Moment hierarchy for the spin-1/2 Heisenberg model on the frustrated bilayer square lattice, J = (1, 1, 0.4)

Spins 1/2 sit on the infinite frustrated bilayer square lattice. Its 2D cell has two sites (A1, A2), and A1(1,0) is A1 shifted by (1,0) cells. Each cell's nine bonds form three symmetry classes:
class 1, J₁ = 1: A1–A1(1,0), A1–A1(0,1), A2–A2(1,0), A2–A2(0,1) (in a layer, making separate nets)
class 2, J₂ = 1: A1–A2 (rungs, making dimers)
class 3, J₃ = 0.4: A1–A2(1,0), A1–A2(−1,0), A1–A2(0,1), A1–A2(0,−1) (diagonals between the layers, making separate nets)
H = Σ J Sᵢ·Sⱼ counts each bond once, with ħ = 1. Bound the ground-state energy per site, e.

Bounds and proved ranges are rounded outwards (lower ends down, upper ends up), and a tiny safety margin can shift even round values. Gaps and percentages come from the printed numbers.

Let c₁, c₂, c₃ be the means of ⟨S·S⟩ over each class. Then e = 2c₁ + 0.5 c₂ + 0.8 c₃. Squares give a first bound. Their four-spin terms cancel by S×S = iS, and an unbonded pair is given its extreme S·S.
Let S be A1's spin, and L₁ the sum over A1(1,0), A1(−1,0), A1(0,1), A1(0,−1), L₂ the spin of A2 and L₃ the sum over A2(1,0), A2(−1,0), A2(0,1), A2(0,−1). For U = −3.11 S − 0.5 L₁ − 0.42 L₂ − 0.11 L₃ + iS×(L₁ + 0.84 L₂ + 0.22 L₃) and V = 1.55 + S·(L₁ + 0.84 L₂ + 0.22 L₃),
  0 ≤ U†·U + V² = 9.656575 + 10.43 S·L₁ + 9.03 S·L₂ + 2.6378 S·L₃ + L₁² + 1.68 L₁·L₂ + 0.44 L₁·L₃ + 0.7056 L₂² + 0.3696 L₂·L₃ + 0.0484 L₃².
On average S·L₁ = 4c₁, S·L₂ = c₂, S·L₃ = 4c₃, L₁² ≤ 6, L₁·L₂ = 4c₃, L₁·L₃ ≤ 3 + 4c₂, L₂² = 0.75, L₂·L₃ = 4c₁ and L₃² ≤ 6, so 43.1984 c₁ + 10.79 c₂ + 17.2712 c₃ ≥ −17.796175.
Multiplying by 0.0463 gives e ≥ −0.82397 + R, with the remainder R = −0.00009 c₁ + 0.00043 c₂ + 0.00035 c₃ (rounded away from zero). Since c₁ ≤ 1/4, c₂ ≥ −3/4 and c₃ ≥ −3/4, R ≥ −0.00061. So e ≥ −0.8246.

Any state bounds e from above. These repeat a unit along the given cell vectors, perhaps with commuting or disjoint gates on top, so that interval arithmetic can evaluate them on the infinite lattice.
optimized unit | repeated by | e ≤
four unentangled spins | (1,1) (1,−1) | −0.575 + 10⁻⁶
four spins with 18 commuting gates exp(−iθSᶻSᶻ), one a bond, in local axes | (1,1) (1,−1) | −0.7001
one 16-site cluster | (2,2) (2,−2) | −0.6639
one 16-site cluster joined by four 4-site gates | (2,2) (2,−2) | −0.7141

The matrix ⟨P†Q⟩ over any list of operators is positive semidefinite in every state. A ground state averaged over symmetries keeps its energy, so entries can be equated under translations and 16 point operations, and many vanish or coincide by spin symmetries and time reversal. Optimizing over the remaining entries, or moments, is a semidefinite program, whose dual certificate is verified in interval arithmetic. The list is centred on A1, with 1 included, and reach is the sum of an operator's sites' distances from the centre, in bonds. For example, with A1, A1(1,0), A2 as sites 0 to 2, the matrix's real part, summed over components, includes
P \ Q | S₀ | S₁ | S₂ | iS₀×S₁ | iS₀×S₂
S₀ | 3/4 | c₁ | c₂ | −c₁ | −c₂
S₁ | c₁ | 3/4 | c₃ | c₁ | 0
S₂ | c₂ | c₃ | 3/4 | 0 | c₂
iS₀×S₁ | −c₁ | c₁ | 0 | 3/8 − (1/2)c₁ | (1/2)c₃
iS₀×S₂ | −c₂ | 0 | c₂ | (1/2)c₃ | 3/8 − (1/2)c₂

rung | operators added (how many) | moments | e ≥ | relative gap to −0.7141 | uncertified c₁, c₂, c₃ | seconds
1 | Sᵢ to reach 1 (10) | 7 | −1.7251 | 142% | −0.75, 0.75, −0.75 | <0.1
2 | Sᵢ to reach 3 (50) | 31 | −1.7251 | 142% | −0.75, 0.75, −0.75 | <0.1
3 | Sᵢ·Sⱼ on bonds to reach 6 (169) | 258 | −1.0378 | 45% | −0.48, 0.15, −0.19 | 0.4
4 | Sᵢ×Sⱼ on bonds to reach 4 (77) | 430 | −0.7654 | 7.2% | −0.35, 0.18, −0.21 | 1
5 | rank-2 SᵢSⱼ on bonds to reach 4 (77) | 430 | −0.7654 | 7.2% | −0.35, 0.18, −0.21 | 1
6 | products of spins two steps apart to reach 2 (120) | 964 | −0.7522 | 5.3% | −0.34, 0.18, −0.20 | 4
7 | three-spin products to reach 2 (144) | 1074 | −0.7495 | 5.0% | −0.34, 0.19, −0.20 | 4
8 | Sᵢ to reach 6 (170); Sᵢ·Sⱼ on bonds to reach 8 (297); Sᵢ×Sⱼ on bonds to reach 6 (169); rank-2 SᵢSⱼ on bonds to reach 10 (461); products of spins two steps apart to reach 3 (168) | 5407 | −0.7414 | 3.8% | −0.34, 0.19, −0.20 | 100
Rank 2 is the symmetric traceless part of the tensor product, and pairs two steps apart get all three products. Three-spin products live on connected triples, as Sᵢ(Sⱼ·Sₖ) and Sᵢ·(Sⱼ×Sₖ). The levels of a four-arm star require 4c₁ ≥ −1.5, but rungs 1, 2 and 3 have −3.00, −3.00 and −1.92. Rung 4 has −1.40.

Starting from rung 7's −0.7495, each group of operators is either dropped or extended by one shell, and the extensions' gains were used to choose rung 8:
operators | e ≥ if dropped | next reach (how many) | moments | e ≥ if extended
Sᵢ | −0.7650 | 4 (82) | 1458 | −0.7466
Sᵢ·Sⱼ on bonds | −0.7504 | 7 (281) | 1380 | −0.7494
Sᵢ×Sⱼ on bonds | −0.7581 | 5 (157) | 1530 | −0.7457
rank-2 SᵢSⱼ on bonds | −0.7495 | 5 (157) | 1530 | −0.7495
products of spins two steps apart | −0.7583 | 3 (168) | 1095 | −0.7493
three-spin products | −0.7522 | not run | – | –
Dropping Sᵢ costs most, 0.0155 or 44% of that rung's gap. Of the extensions that were run, that of Sᵢ×Sⱼ on bonds gains most, 0.0038 or 11% of that rung's gap. Adding Sᵢ·Sⱼ on bonds gained 0.6873 at first, but only 0.0009 of that is lost by dropping them now.

Rung 8 raises the −0.8246 worked out above to −0.7414, with a separate certificate that isn't printed. So −0.7414 ≤ e ≤ −0.7141, which is 0.1391 to 0.1664 below the unentangled state's −0.575. Diagonalizing 20 sites with periods (3,−1) (1,3) gives an uncertified −0.7705, which the lower bound rules out for the infinite lattice. Minimizing and maximizing a mean under rung 7 and e ≤ −0.7141 bounds it too.
symmetry-averaged mean | rung 8, uncertified | best trial state | proved range
c₁ | −0.338 | −0.326 | −0.353 to −0.300
c₂ | 0.189 | 0.197 | ≥ −0.086
c₃ | −0.199 | −0.201 | −0.297 to 0.011
S·S on A1–A1(1,1) (2 steps) | 0.218 | not run | 0.150 to 0.248
S·S on A1–A2(1,1) (2 steps) | 0.183 | not run | −0.002 to 0.244
S·S on A1–A1(2,1) (3 steps) | −0.200 | not run | −0.288 to −0.073
S·S on A1–A2(2,1) (3 steps) | −0.174 | not run | not run
S·S on A1–A1(2,2) (4 steps) | 0.192 | not run | not run

At other values of the spin S, rung 7 and a state with commuting gates, its repeating unit and angles chosen afresh for each row, give these bounds, beside the rung's uncertified means, all divided by S²:
S | e/S² ≥ | e/S² ≤ | relative gap | c₁ | c₂ | c₃ | S·S on A1–A1(1,1)
1 | −2.6296 | −2.5374 | 3.6% | −1.17 | 0.91 | −0.94 | 0.95
3/2 | −2.5156 | −2.4555 | 2.4% | −1.11 | 0.94 | −0.96 | 0.97
2 | −2.4602 | −2.4156 | 1.8% | −1.08 | 0.96 | −0.97 | 0.97
5/2 | −2.4275 | −2.3919 | 1.5% | −1.06 | 0.97 | −0.98 | 0.98
3 | −2.4059 | −2.3763 | 1.2% | −1.05 | 0.97 | −0.98 | 0.98